Barta bounds for the 3dσ level of NC¹²⁺ at R = 0.5

An electron in ℝ³ has H = −½Δ − 7/r_A − 6/r_B in atomic units, with A and B fixed 0.5 apart. With ξ = (r_A+r_B)/0.5 and η = (r_B−r_A)/0.5, 3dσ is f(ξ)g(η), where f has no node and g has 2 nodes. We enclose its energy E without any integral.

Bounds are rounded outwards (lower ones down, upper ones up). Gaps come from the printed bounds.

For E = −8p², 2r_Ar_B(H−E) acts on fg as the sum of
X = −(ξ²−1)∂² − 2ξ∂ + p²(ξ²−1) − 6.5ξ and Y = −(1−η²)∂² + 2η∂ + p²(1−η²) − 0.5η.
X's lowest eigenvalue α and Y's third β grow with p and cancel at 3dσ, so α + β ≥ 0 at some p proves E ≥ −8p². Barta's inequality, applied between the nodes, keeps them within the ranges of Xf/f and Yg/g for trial functions with the right numbers of nodes. These ratios have poles unless Xf and Yg vanish at the nodes.

From below, take p = 1.189, t = (ξ−1)/(ξ+1) in [0,1), and f = (ξ+1)^(1.734) e^(−1.189ξ)h(t). Then Xf/f has the term (2.378×2.734 − 6.5)ξ ≥ 0.001452, and the rest is −5.8575 − 3.0068t − [t(1−t)²h″ + (1 − 3.288t − 2.468t²)h′]/h. Put h = exp(∫v dt) with v = 0.638. That makes the rest
−6.4955 − 1.3161t + 2.3887t² − 0.4070t³,
whose turning and end values are −6.4955 at t = 0, −6.6863 at 0.30 and −5.8299 at 1. Adding the ξ term's 0.001452, α ≥ −6.685.
Put g = (η+0.577)(η−0.628)exp(∫v dη) with v = ℓ + (η+0.577)(η−0.628)(−0.004 − 0.005η), where ℓ ≈ 0.0809 + 0.2010η has the least degree that makes Yg vanish at −0.577 and 0.628. Then Yg/g = 1.4137 − 0.5η − 1.4137η² − (1−η²)(0.2098 + 0.0259η + 0.0256η² − 0.0023η³ − 0.0020η⁴ + (4×10⁻⁵)η⁵ + (3×10⁻⁵)η⁶) + 2η(0.0823 + 0.2030η − 0.0037η² − 0.005η³) − (−5.4963 − 0.3595η − 0.8243η² + 0.0155η³ + 0.02η⁴), the last bracket coming from differentiating the factor (η+0.577)(η−0.628). That is
6.7002 − 0.0018η + 0.0008η² + 0.0053η³ − 0.0024η⁴ − 0.0024η⁵ − 0.0020η⁶ + (4×10⁻⁵)η⁷ + (3×10⁻⁵)η⁸,
whose turning and end values are 6.6955 at η = −1, 6.7007 at −0.36, 6.6998 at 0.35, 6.7000 at 0.63 and 6.6977 at 1. So β ≥ 6.695, α + β ≥ 0.01, and E ≥ −8(1.189)² ≥ −11.31. Here and below, coefficients are shown rounded, but each step and value uses the exact ones.

From above, take p = 1.1, and f = (ξ+1)^(1.95) e^(−1.1ξ)h(t). Then Xf/f has the term (2.2×2.95 − 6.5)ξ ≤ −0.01, and the rest is −6.24 − 3.803t − [t(1−t)²h″ + (1 − 2.5t − 2.9t²)h′]/h. Put h = exp(∫v dt) with v = 0.71. That makes the rest
−6.95 − 2.532t + 3.067t² − 0.504t³,
whose turning and end values are −6.950 at t = 0, −7.515 at 0.47 and −6.919 at 1. Adding the ξ term's −0.01, α ≤ −6.92.
Put g = (η+0.57)(η−0.62)exp(∫v dη) with v ≈ 0.078 + 0.144η, which makes Yg vanish at −0.57 and 0.62. Then Yg/g = 1.21 − 0.5η − 1.21η² − (1−η²)(0.150 + 0.022η + 0.021η²) + 2η(0.078 + 0.144η) − (−5.637 − 0.326η − 0.574η²)
= 6.698 − 0.041η − 0.220η² + 0.022η³ + 0.021η⁴,
whose turning and end values are 6.517 at η = −1, 6.700 at −0.09 and 6.480 at 1. So β ≤ 6.70, α + β ≤ −0.22, and E ≤ −8(1.1)² ≤ −9.68.

At p = 1.189, α's floor −6.685 becomes −8.87 without the coefficient 0.638. At p = 1.189, β's floor 6.695 becomes 6.06 with the node −0.577 at −0.627, 5.71 with the node −0.577 at −0.527, 5.50 with the node 0.628 at 0.578, 5.93 with the node 0.628 at 0.678, 6.689 without the coefficient −0.004 and 6.692 without the coefficient −0.005. Without (ξ+1)^(1.734), Xf/f would fall like −4.122ξ and give no bound.

Tuning p, the nodes and the polynomials in the two exponents, of the listed degrees in t and η, gives these bounds on E. It starts from a fit to the finite-difference results below. The slack is how far the floors lie under α and β at the true p.
degrees | lower | upper | gap/(−E) | slack under α, β | time
0, 2 | −15.3 | −8.6 | 60% | 2, 0.009 | 50 ms
0, 3 | −15.3 | −8.6 | 60% | 2, 0.006 | 60 ms
1, 4 | −11.28 | −10.50 | 7.0% | 0.06, 0.0001 | 80 ms
1, 5 | −11.28 | −10.50 | 7.0% | 0.06, 7×10⁻⁵ | 90 ms
2, 6 | −11.202 | −11.144 | 0.52% | 0.02, 2×10⁻⁶ | 0.1 s
3, 8 | −11.1676 | −11.1596 | 0.072% | 0.0008, <10⁻⁶ | 0.1 s
4, 10 | −11.16633 | −11.16552 | 0.0073% | 0.0002, <10⁻⁶ | 0.1 s

Finite differences, uncertified, give E ≈ −11.1658 and α = −β ≈ −6.690, with g vanishing at η ≈ −0.577 and 0.628.